Lower bounds from smaller clusters, for charges (+2, +1, −1, −2) of masses (3, 2, 2, 1) in a plane

Four point charges move in a continuous plane, with H = Σ pᵢ²/2mᵢ + Σᵢ<ⱼ qᵢqⱼ/rᵢⱼ and ħ = 1. Particles 1 to 4 have charges +2, +1, −1, −2 and masses 3, 2, 2, 1. E is the bottom of the spectrum, at zero total momentum. Labels such as 13 name groups of particles. Bound E by splitting H.

Bounds are rounded outwards (lower ones down, upper ones up), with each ν in the sums over pairs rounded down. Gaps, and percentages of them, come from the printed numbers.

If H is split into pieces, E is at least the sum of their ground energies. An attraction −g/r with kinetic energy νk²/2, where the momentum k is conjugate to the separation, has the ground energy −2g²/ν. An isolated pair has ν = 1/mᵢ + 1/mⱼ:
attracting pairs | g | ν | energy alone
13 | 2 | 5/6 | −9.6
14 | 4 | 4/3 | −24
23 | 1 | 1 | −2
24 | 2 | 1.5 | −16/3

Drop the repulsions (12, 34) and divide each particle's kinetic energy equally among its attractions. Rounded down, the pairs get ν₁₃ = 5/12; ν₁₄ = 2/3; ν₂₃ = 0.5; ν₂₄ = 0.75, so E ≥ −2[4/(5/12) + 16/(2/3) + 1/0.5 + 4/0.75] ≥ −81.867. Better, particle 1 gives 0.41 to 13 and 0.59 to 14; 2 gives 0.28 to 23 and 0.72 to 24; 3 gives 0.76 to 13 and 0.24 to 23; 4 gives 0.84 to 14 and 0.16 to 24. Then ν₁₃ = 0.5166; ν₁₄ = 1.036; ν₂₃ = 0.26; ν₂₄ = 0.52, and E ≥ −2[4/0.5166 + 16/1.036 + 1/0.26 + 4/0.52] ≥ −69.451.

At zero total momentum p₁ can be eliminated, and any combination Σcₙpₙ with cⱼ − cᵢ = 1 (and c₁ = 0) is conjugate to the separation of i and j. A semidefinite program picks
k₁₃ = 0.38p₂ + p₃ + 0.17p₄, ν₁₃ = 0.69
k₁₄ = 0.37p₂ + 0.22p₃ + p₄, ν₁₄ = 1.219
k₂₃ = −0.61p₂ + 0.39p₃ − 0.08p₄, ν₂₃ = 0.436
k₂₄ = −0.68p₂ − 0.13p₃ + 0.32p₄, ν₂₄ = 0.858
To three decimals, Σνk² is 0.825p₂² + 0.83p₃² + 1.33p₄² + 0.667p₂·p₃ + 0.66p₂·p₄ + 0.672p₃·p₄, and twice the kinetic energy is 0.833p₂² + 0.833p₃² + 1.333p₄² + 0.667p₂·p₃ + 0.667p₂·p₄ + 0.667p₃·p₄. Unrounded, the latter minus the former is positive semidefinite. So E ≥ −2[4/0.69 + 16/1.219 + 1/0.436 + 4/0.858] ≥ −51.757.

A triple can also keep part of a repulsion. Each takes a positive part of the kinetic form, which fixes its three ν (rounded here, with their shares of the isolated values; the rest of each is spent in triples that lack that pair). Its energy is at least inf (hφ)/φ for its Hamiltonian h and any φ > 0 (Barta). Here log φ is a polynomial of 255 terms in compactified distances, and Bernstein expansions verify the infimum. With optimized shares:
134: potential −1.78/r₁₃ − 2.2/r₁₄ + 1.96/r₃₄, with ν₁₃ = 0.6217 (75%), ν₁₄ = 0.7095 (53%), ν₃₄ = 0.5627 (38%). Its pair 14 alone would have −13.64, and the triple is above −13.9609.
234: potential −0.14/r₂₃ − 0.06/r₂₄ + 0.04/r₃₄, with ν₂₃ = 0.11401 (11%), ν₂₄ = 0.06647 (4.4%), ν₃₄ = 0.01115 (0.74%). Its pair 23 alone would have −0.3438, and the triple is above −0.4531, by a smaller φ of 71 terms.
123: potential −0.22/r₁₃ − 0.86/r₂₃ + 0.28/r₁₂, with ν₁₃ = 0.1699 (20%), ν₂₃ = 0.6445 (64%), ν₁₂ = 0.1653 (20%). Its pair 23 alone would have −2.295, and the triple is above −2.3463.
124: potential −1.8/r₁₄ − 1.94/r₂₄ + 1.72/r₁₂, with ν₁₄ = 0.6223 (47%), ν₂₄ = 1.0803 (72%), ν₁₂ = 0.2788 (33%). Its pair 14 alone would have −10.41, and the triple is above −11.5220.
So E ≥ −13.9609 − 0.4531 − 2.3463 − 11.5220 ≥ −28.283.

From above, 200 correlated Gaussians give E ≤ −26.489, in ball arithmetic. Relative to that energy:
pieces | E ≥ | gap | seconds
pairs, equal shares | −81.867 | 209% | –
pairs, tuned shares | −69.451 | 162% | –
pairs, mixed momenta | −51.757 | 95% | 0.02
triples | −28.283 | 6.8% | 250
Thus −28.283 ≤ E ≤ −26.489, from the row for triples. Triples close 93% of the gap that pairs leave.

The rest is uncertified. The triples' own trial energies add up to −27.891, so up to about 22% of their gap comes from bounding them, and the rest from the splitting. With the repulsions dropped, the best triples would give about −49.8. In the Gaussian state the repulsion is 5.26 (12) and 6.18 (34), or 45% of the pairs' gap of 25.268. Each triple's mean in that state exceeds its bound. The last column is the loss, relative to |E|, of the best splitting without that triple and its copies.
triple | mean | excess, over all copies | loss without it
134 | −13.3159 | 0.6450 | 29%
234 | −0.3430 | 0.1101 | under 0.5%
123 | −2.0195 | 0.3268 | 0.90%
124 | −10.8113 | 0.7107 | 25%

The relaxations' optimal ⟨1/r⟩, beside the Gaussian state's:
pairs | coupling | pairs' optimum | triples' optimum | Gaussians
12 | +2 | dropped | 3.0 | 2.63
13 | −2 | 11.6 | 5.4 | 4.36
14 | −4 | 13.1 | 11 | 11.4
23 | −1 | 9.17 | 4.9 | 3.95
24 | −2 | 9.32 | 4.3 | 3.08
34 | +2 | dropped | 3.0 | 3.09